Six-state clock model on the hcp lattice, with J₁ and J₁′

The infinite hcp lattice consists of the integer points (x, y, z) with x − y ≡ 0 mod 3 for even z and x − y ≡ 1 mod 3 for odd z, with metric R² = x² + xy + y² + 2z². Each site has an angle φ that is a multiple of 60°, and H = Σ 2J cos(φᵢ − φⱼ), counting each pair once, with couplings labelled by symmetry class.

class | R² | example | pairs per site
1 | 3 | (0,0,0) to (1,1,0), Δz = 0 | 3
1′ | 3 | (0,0,0) to (1,0,1), Δz = ±1 | 3

Bound the ground-state energy per site, E₀, for (J₁, J₁′) = (1, 1) and (1, −1).

With spatial averages C = ⟨2cos(φᵢ − φⱼ)⟩, the energy per site is E = 3J₁C₁ + 3J₁′C₁′. An inequality that holds in every state of a small cluster can be averaged over all the cluster's symmetry images. That makes it a linear constraint on these moments in any configuration, periodic or not. Below, a, b, c, … are the values on a cluster's sites, in order, and brackets give the classes of their pairs. Each step adds a constraint that the last optimum violates, and minimizes E again. The steps were picked from a wider search, with the final certificate known.

For (1, 1), E = 3C₁ + 3C₁′. Term by term, E ≥ −12 at the moments (C₁, C₁′) = (−2, −2).
On the equilateral triangle a (0,0,0), b (1,1,0), c (1,0,1) [ab in class 1; ac, bc in 1′], with [ab] for 2cos(a − b), 2[ab] + 3[ac] + 3[bc] ≥ −8 in all 6³ states, so L₁ = 4 + C₁ + 3C₁′ ≥ 0. It was −4 at the last optimum; now linear programming gives E ≥ −8 at (−2, −2/3).
On the equilateral triangle a (0,0,0), b (1,1,0), c (−1,2,0) [all pairs in class 1], [ab] + [ac] + [bc] ≥ −3 in all 6³ states, so L₂ = 1 + C₁ ≥ 0. It was −1; now E ≥ −6 at (−1, −1).
On the regular tetrahedron a (2,−1,0), b (0,0,0), c (1,1,0), d (1,0,1) [ab, ac, bc in 1; ad, bd, cd in 1′], 2[ab] + 2[ac] + 3[ad] + 2[bc] + 3[bd] + 3[cd] ≥ −10 in all 6⁴ states, so L₃ = 10 + 6C₁ + 9C₁′ ≥ 0. It was −5; now E ≥ −13/3 at (−1, −4/9).
On the sites of L₃, 2[ab] + 2[ac] + [ad] + 2[bc] + [bd] + [cd] ≥ −6 in all 6⁴ states, so L₄ = 2 + 2C₁ + C₁′ ≥ 0. It was −4/9; now E ≥ −4 at (−2/3, −2/3).
The certificate is E + 4 = (1/4)L₃ + (3/4)L₄, in which no term is negative. From above, a search of periodic cells suggests φ = 240° where x + y ≡ 0 mod 2; otherwise φ = 60° (4-site cell). Per cell 2cos(φᵢ − φⱼ) sums to −8 over 12 and −8 over 12 pairs, which matches the optimum, so E₀ = −4.
Relative to the ordering energy (a uniformly random configuration’s energy minus this one’s), 4, the gap went 200%, 100%, 50%, 8.3%, 0, and dropping one constraint reopens it to 20% (L₃) or 8.3% (L₄). For general couplings the multipliers are (2J₁′ − J₁)/4 on L₃ and (9J₁ − 6J₁′)/4 on L₄. Varying J₁′ alone, the proof holds for 1/2 ≤ J₁′ ≤ 3/2. Below 1/2 the structure is beaten by φ = 300° where 2x + 3z ≡ 1 mod 6; φ = 240° for 4; φ = 180° for 5; φ = 120° for 2; φ = 60° for 3; otherwise φ = 0° (6-site cell), with moments (−1, 0).

For (1, −1), E = 3C₁ − 3C₁′. With L₁ to L₄, E ≥ −9 at (−1, 2).
On the sites of L₁, 2[ab] − 3[ac] − 3[bc] ≥ −8 in all 6³ states, so L₅ = 4 + C₁ − 3C₁′ ≥ 0. It was −3; now E ≥ −6 at (−1, 1).
On the sites of L₃, 2[ab] + 2[ac] − 3[ad] + 2[bc] − 3[bd] − 3[cd] ≥ −10 in all 6⁴ states, so L₆ = 10 + 6C₁ − 9C₁′ ≥ 0. It was −5; now E ≥ −13/3 at (−1, 4/9).
On the sites of L₃, 2[ab] + 2[ac] − [ad] + 2[bc] − [bd] − [cd] ≥ −6 in all 6⁴ states, so L₇ = 2 + 2C₁ − C₁′ ≥ 0. It was −4/9; now E ≥ −4 at (−2/3, 2/3).
The certificate is E + 4 = (1/4)L₆ + (3/4)L₇. Take φ = 300° where x + y + z ≡ 0 mod 2; otherwise φ = 120° (4-site cell). Per cell 2cos(φᵢ − φⱼ) sums to −8 over 12 and 8 over 12 pairs, which matches the optimum, so E₀ = −4.
Relative to the ordering energy, 4, the gap went 125%, 50%, 8.3%, 0, and dropping one constraint reopens it to 20% (L₆) or 8.3% (L₇). As C₁ = −2/3 − (1/12)L₆ + (3/4)L₇, any configuration within ε of E₀ has −2/3 − (1/3)ε ≤ C₁ ≤ −2/3 + ε.

The searches whose results were kept took 0.06 s, with candidate clusters already listed.